The saturation field of a spin-(3/2, ½) Heisenberg strip with two sites, one pentagon and one hexagon per cell

Each cell n ∈ ℤ has spins aₙ and bₙ of lengths 3/2 and ½ (ħ = 1), and

H = H₀ − h Sᶻ_total, with H₀ = Σₙ [aₙ·aₙ₊₁ + aₙ·bₙ₊₁ + bₙ·aₙ₊₂].

Bracket h_sat, the least h at which the polarized state is a ground state.

Upper bounds are rounded up.

The polarized state has ⟨H₀⟩ = 9/4 + 2 × 3/4 = 3.75 per cell. A magnon (one spin lowered by a step) of momentum k costs an eigenvalue of h + T, where the Hermitian matrix T has

T_aa = −4 + 3 cos k, T_bb = −3, T_ab = 0.5√3 (e^(ik) + e^(−2ik)).

With u = cos k, det(h + T) = h² + 3uh − 7h − 6u³ − 4.5u + 10.5. This is h(h − 4) at k = 0 and (h − 7)(h − 3) at k = π. Over all k, the largest root in h occurs at k ≈ 0.908π. Below it a magnon lowers the energy, so h_sat ≥ h₁ ≈ 7.007667.

For each spin let ν = s − Sᶻ and β = S⁺/√(2s). Then, summing the quadratic form over sites, H = const + β†(h + T)β + V, with

V = Σₙ [ν(aₙ)ν(aₙ₊₁) + ν(aₙ)ν(bₙ₊₁) + ν(bₙ)ν(aₙ₊₂) + (h − 4) ν(aₙ)(ν(aₙ) − 1)/3].

Every part is nonnegative at h₁, so h_sat = h₁ exactly.

For comparison, H is the sum of the translates of

K = (1/2) (a₁·a₂ + a₂·a₃) + a₁·b₂ + b₁·a₃ − h[(1/3) (aᶻ₁ + aᶻ₂ + aᶻ₃) + (1/2) (bᶻ₁ + bᶻ₂)],

whose polarized state lies below all its states with 1, 2, 3 and 4 magnons beyond h ≈ 7.7792, 7.073, 6.376 and 5.689 respectively (no larger number needs more than the highest of these), so h_sat ≤ 7.780. Adding to K the best terms that cancel between translates gives 7.00767.

With coupling g on bₙ·aₙ₊₂, the cluster a₁…b₃ confirms each h₁ as h_sat to 0.00001:

g | h₁ | reached at
−1 | 3 + 2√3 ≈ 6.4641 | k = π
0.25 | (17 + √97)/4 ≈ 6.7122 | k = π
0.5 | (9 + √21)/2 ≈ 6.7913 | k = π
1.5 | 7.5105 | k ≈ 0.804π
2 | 8.2141 | k ≈ 0.769π
3 | 9.8802 | k ≈ 0.739π